Density-matrix bounds for selenium dioxide (SeO₂) as the Se–O1 bond stretches, (8e, 7o)

The model geometry is C2v, with these bond lengths in Å: each Se–O 1.60. Angle: O1–Se–O2 115°. From there Se–O1 is set to r = 1.4, 1.6, 1.9, 2.3, 2.7 and 3.2 Å, the pieces moving rigidly. At each point H is the Coulomb Hamiltonian of 8 electrons in the 7 natural orbitals of a ¹A′ CASSCF/cc-pVDZ solution, with 21 inner orbitals (17 a′, 4 a″) kept full. This finite model is defined by its integrals in double precision, and its lower bounds say nothing about the continuum.

Orbitals at 1.6 Å (Cs labels; main atomic weights):
1 (a″): π(Se–O); Se 4p 52%, O 2p 47%
2 (a′): σ(Se–O); O 2p 59%, Se 4p 37%
3 (a′): σ(Se–O); O 2p 79%, Se 4p 17%
4 (a″): nonbonding π; O 2p 98%
5 (a″): π*(Se–O); O 2p 52%, Se 4p 46%
6 (a′): σ*(Se–O); Se 4p 38%, O 2p 34%
7 (a′): σ*(Se–O); Se 4p 53%, O 2p 23%, non-valence 16%

E(r) is H's lowest singlet eigenvalue, in millihartree (mEh) from −2549.399 hartree. The correlation energy will mean its depth below the restricted Hartree–Fock solution of H that is reached from Φ, the closed-shell determinant of these orbitals with most weight in that state. How do the lower bounds hold up along this path, and do MP2 or coupled cluster fall below them?

Energy bounds are rounded outwards (lower ones down, upper ones up), and MP2, CCSD and CCSD(T) energies towards E. The bounds' gaps, and the percentages that follow, come from the printed numbers.

⟨H⟩ is linear in the one- and two-electron density matrices (the moments), so its minimum under conditions that every state obeys is a lower bound, here certified in interval arithmetic. The minimizing moments are called the optimum. With annihilators a, occupations n = a†a and their total N, ⟨B†B⟩ ≥ 0 for any linear combination B of monomials aa (D), a†a† (Q) or a†a (G). For aaa (T1) or a†aa (T2), the three-electron terms cancel in ⟨B†B + BB†⟩ ≥ 0. The moments are spin-invariant, and obey the sum rules ⟨X(N − 8)⟩ = ⟨XS_z⟩ = 0 for X = 1 or a†a.

Full CI gives the trial state Ψ (¹A′), which is numerically exact, so the gaps below are the lower bounds' own slack.
r | natural occupations | weight of Φ | correlation energy | E ≤
1.4 Å | 1.98 1.98 1.96 1.92 0.09 0.04 0.01 | 0.93 | 112 | −70.674
1.6 Å | 1.97 1.97 1.96 1.89 0.13 0.05 0.03 | 0.90 | 134 | −140.213
1.9 Å | 1.97 1.96 1.91 1.77 0.26 0.09 0.03 | 0.82 | 180 | −113.48
2.3 Å | 1.97 1.96 1.75 1.44 0.58 0.26 0.04 | 0.61 | 207 | −59.80
2.7 Å | 1.98 1.96 1.44 1.16 0.86 0.56 0.04 | 0.38 | 238 | −39.88
3.2 Å | 1.98 1.96 1.19 1.05 0.97 0.81 0.04 | 0.24 | 232 | −34.975

Lower bounds, with each gap as a share of the correlation energy:
r | DQ | DQG | DQG+T1 | DQG+T1+T2
1.4 Å | −387 (282%) | −77.39 (6.0%) | −73.95 (2.9%) | −71.219 (0.49%)
1.6 Å | −555 (310%) | −149.65 (7.0%) | −144.70 (3.3%) | −141.187 (0.73%)
1.9 Å | −676 (313%) | −128.38 (8.3%) | −121.76 (4.6%) | −115.99 (1.4%)
2.3 Å | −813 (364%) | −76.52 (8.1%) | −69.63 (4.7%) | −63.51 (1.8%)
2.7 Å | −916 (368%) | −52.22 (5.2%) | −45.24 (2.3%) | −42.27 (1.0%)
3.2 Å | −987 (410%) | −43.27 (3.6%) | −37.19 (0.95%) | −35.904 (0.40%)
mean seconds | 0.1 | 0.3 | 0.5 | 2.9

Next is the DQG optimum, uncertified. An eigenvalue is the least value of a condition's mean square over B with coefficients of norm 1 (– if above −10⁻⁵).
r | DQG gap | largest difference from Ψ's occupations | T1 eigenvalue | T2 eigenvalue | gap closed by T1
1.4 Å | 6.716 | 0.0099 | −0.0053 | −0.0073 | 51%
1.6 Å | 9.437 | 0.015 | −0.0077 | −0.010 | 52%
1.9 Å | 14.90 | 0.023 | −0.018 | −0.028 | 44%
2.3 Å | 16.72 | 0.094 | −0.033 | −0.056 | 41%
2.7 Å | 12.34 | 0.060 | −0.051 | −0.079 | 57%
3.2 Å | 8.295 | 0.066 | −0.049 | −0.079 | 73%

At 1.6 Å, Ψ has the leading weights |2222000⟩ 0.899, |2220200⟩ 0.039, |2211110⟩ 0.016 (digits are occupations of that point's natural orbitals, in order). The DQG optimum violates T2, for example on orbitals 1 [π(Se–O)], 4 [nonbonding π] and 5 [π*(Se–O)]. Take B₁ = a†₄↓a₄↑a₁↑ and B₂ = a†₁↓a₅↑a₁↑ (braces are anticommutators).
rounded mean of | Ψ | DQG
{B₁†, B₁} = n₁↑n₄↑(1−n₄↓) + (1−n₁↑)(1−n₄↑)n₄↓ = n₄↓ + n₁↑n₄↑ − n₁↑n₄↓ − n₄↑n₄↓ | 0.0116 | 0.0087
{B₂†, B₂} = n₁↑(1−n₁↓)n₅↑ + (1−n₁↑)n₁↓(1−n₅↑) | 0.0020 | 0.0003
{B₁†, B₂} = −[n₁↑ + (1−n₁↑)]a†₁↓a†₄↑a₅↑a₄↓ = −a†₁↓a†₄↑a₅↑a₄↓ | −0.0038 | −0.0052
In the last column the cross term's size exceeds the Cauchy–Schwarz limit √(0.0087×0.0003) = 0.0016. For B = B₁ + 2B₂, ⟨B†B + BB†⟩ = 0.0087 + 4×0.0003 − 4×0.0052 = −0.0109, against 0.0044 in Ψ. Alone, this 2×2 block gives E ≥ −149.41, closing 2.5% of the gap.

That optimum also violates T1, for example on orbitals 1 [π(Se–O)], 4 [nonbonding π] and 5 [π*(Se–O)]. Take B₁ = a₄↑a₁↓a₁↑ and B₂ = a₅↓a₅↑a₄↑.
rounded mean of | Ψ | DQG
{B₁†, B₁} = n₁↑n₁↓n₄↑ + (1−n₁↑)(1−n₁↓)(1−n₄↑) = 1 − n₁↑ − n₁↓ − n₄↑ + n₁↑n₁↓ + n₁↑n₄↑ + n₁↓n₄↑ | 0.9263 | 0.9249
{B₂†, B₂} = n₄↑n₅↑n₅↓ + (1−n₄↑)(1−n₅↑)(1−n₅↓) | 0.0073 | 0.0062
{B₁†, B₂} = [n₄↑ + (1−n₄↑)]a†₁↑a†₁↓a₅↓a₅↑ = a†₁↑a†₁↓a₅↓a₅↑ | −0.0695 | −0.0886
In the last column the cross term's size exceeds the Cauchy–Schwarz limit √(0.9249×0.0062) = 0.0757. For B = B₁ + 8B₂, ⟨B†B + BB†⟩ = 0.9249 + 64×0.0062 − 16×0.0886 = −0.0959, against 0.2815 in Ψ. Alone, this 2×2 block gives E ≥ −149.61, closing 0.4% of the gap.

At 2.3 Å, where the DQG gap is largest in mEh, Ψ has the leading weights |2222000⟩ 0.614, |2220200⟩ 0.201, |2211110⟩ 0.056. The DQG optimum violates T2, for example on orbitals 3 [σ(Se–O1)], 4 [mixed π], 5 [π*(Se–O)] and 6 [σ*(Se–O1)]. Take B₁ = a†₃↓a₄↑a₃↑ and B₂ = a†₅↓a₆↑a₃↑.
rounded mean of | Ψ | DQG
{B₁†, B₁} = n₃↑(1−n₃↓)n₄↑ + (1−n₃↑)n₃↓(1−n₄↑) = n₃↓ − n₃↑n₃↓ + n₃↑n₄↑ − n₃↓n₄↑ | 0.002 | 0.003
{B₂†, B₂} = n₃↑(1−n₅↓)n₆↑ + (1−n₃↑)n₅↓(1−n₆↑) | 0.002 | −0.003
{B₁†, B₂} = [n₃↑ + (1−n₃↑)]a†₄↑a†₅↓a₆↑a₃↓ = a†₄↑a†₅↓a₆↑a₃↓ | 0.000 | 0.017
The last column's −0.003 for B₂ is already impossible, and the cross term makes it worse. For B = B₁ − B₂, ⟨B†B + BB†⟩ = 0.003 − 0.003 − 2×0.017 = −0.034, against 0.004 in Ψ. Alone, this 2×2 block gives E ≥ −75.94, closing 3.5% of the gap.

That optimum also violates T1, for example on orbitals 3 [σ(Se–O1)], 4 [mixed π], 5 [π*(Se–O)] and 6 [σ*(Se–O1)]. Take B₁ = a₆↑a₅↑a₄↓ and B₂ = a₆↓a₆↑a₃↑.
rounded mean of | Ψ | DQG
{B₁†, B₁} = n₄↓n₅↑n₆↑ + (1−n₄↓)(1−n₅↑)(1−n₆↑) = 1 − n₄↓ − n₅↑ − n₆↑ + n₄↓n₅↑ + n₄↓n₆↑ + n₅↑n₆↑ | 0.003 | 0.003
{B₂†, B₂} = n₃↑n₆↑n₆↓ + (1−n₃↑)(1−n₆↑)(1−n₆↓) | 0.002 | 0.001
{B₁†, B₂} = −[n₆↑ + (1−n₆↑)]a†₄↓a†₅↑a₆↓a₃↑ = −a†₄↓a†₅↑a₆↓a₃↑ | 0.000 | −0.017
In the last column the cross term's size exceeds the Cauchy–Schwarz limit √(0.003×0.001) = 0.002. For B = B₁ + B₂, ⟨B†B + BB†⟩ = 0.003 + 0.001 − 2×0.017 = −0.030, against 0.005 in Ψ. Alone, this 2×2 block gives E ≥ −76.06, closing 2.8% of the gap.

At 3.2 Å, Ψ has the leading weights |2222000⟩ 0.236, |2211110⟩ 0.218, |2220200⟩ 0.206. The DQG optimum violates T2, for example on orbitals 3 [σ(Se–O1)], 4 [mixed π], 5 [π*(Se–O)] and 6 [σ*(Se–O1)]. Take B₁ = a†₅↓a₆↑a₄↑ and B₂ = a†₆↓a₆↑a₃↑.
rounded mean of | Ψ | DQG
{B₁†, B₁} = n₄↑(1−n₅↓)n₆↑ + (1−n₄↑)n₅↓(1−n₆↑) = n₅↓ − n₄↑n₅↓ + n₄↑n₆↑ − n₅↓n₆↑ | 0.352 | 0.428
{B₂†, B₂} = n₃↑n₆↑(1−n₆↓) + (1−n₃↑)(1−n₆↑)n₆↓ | 0.150 | 0.034
{B₁†, B₂} = −[n₆↑ + (1−n₆↑)]a†₄↑a†₆↓a₅↓a₃↑ = −a†₄↑a†₆↓a₅↓a₃↑ | 0.227 | 0.166
In the last column the cross term's size exceeds the Cauchy–Schwarz limit √(0.428×0.034) = 0.121. For B = B₁ − 2B₂, ⟨B†B + BB†⟩ = 0.428 + 4×0.034 − 4×0.166 = −0.100, against 0.044 in Ψ. Alone, this 2×2 block, the better of two tried, gives E ≥ −43.19, closing 1.0% of the gap.

MP2, CCSD (iterated from the CISD amplitudes) and CCSD(T) are floating-point values for the same H, on the restricted Hartree–Fock solution that Φ relaxes to. A value below a lower bound is marked with the first rung that shows it. A – means that the method was not run, the reference being too poor, or did not converge. Unmarked values lie above E.
r | HOMO–LUMO gap (hartree) | MP2 | CCSD | CCSD(T)
1.4 Å | 0.60 | −55.3 | −66.4 | −69.81
1.6 Å | 0.52 | −121.6 | −133.5 | −138.86
1.9 Å | 0.41 | −78.3 | −98.9 | −111.50
2.3 Å | 0.34 | 63.8 | −37.6 | −92.0 < DQG
2.7 Å | 0.32 | 180.7 | – | –
3.2 Å | 0.31 | 181.2 | – | –
CCSD(T) is below this H's exact energy at 2.3 Å, by at least −63.51 − (−92.0) = 28.49 mEh (14% of the correlation energy).

One point's lower bound and another's upper bound enclose E(3.2 Å) − E(1.6 Å), which the trial energies put at 105.238.
conditions | at least | at most | width over that
DQG | −43.27 − (−140.213) = 96.943 | −34.975 − (−149.65) = 114.675 | 17%
DQG+T1 | −37.19 − (−140.213) = 103.023 | −34.975 − (−144.70) = 109.725 | 6.4%
DQG+T1+T2 | −35.904 − (−140.213) = 104.309 | −34.975 − (−141.187) = 106.212 | 1.8%
DQG proves that 1.6 Å is the lowest of these points in this orbital space, whereas DQ cannot rule out 1.4 Å, 1.9 Å, 2.3 Å, 2.7 Å or 3.2 Å.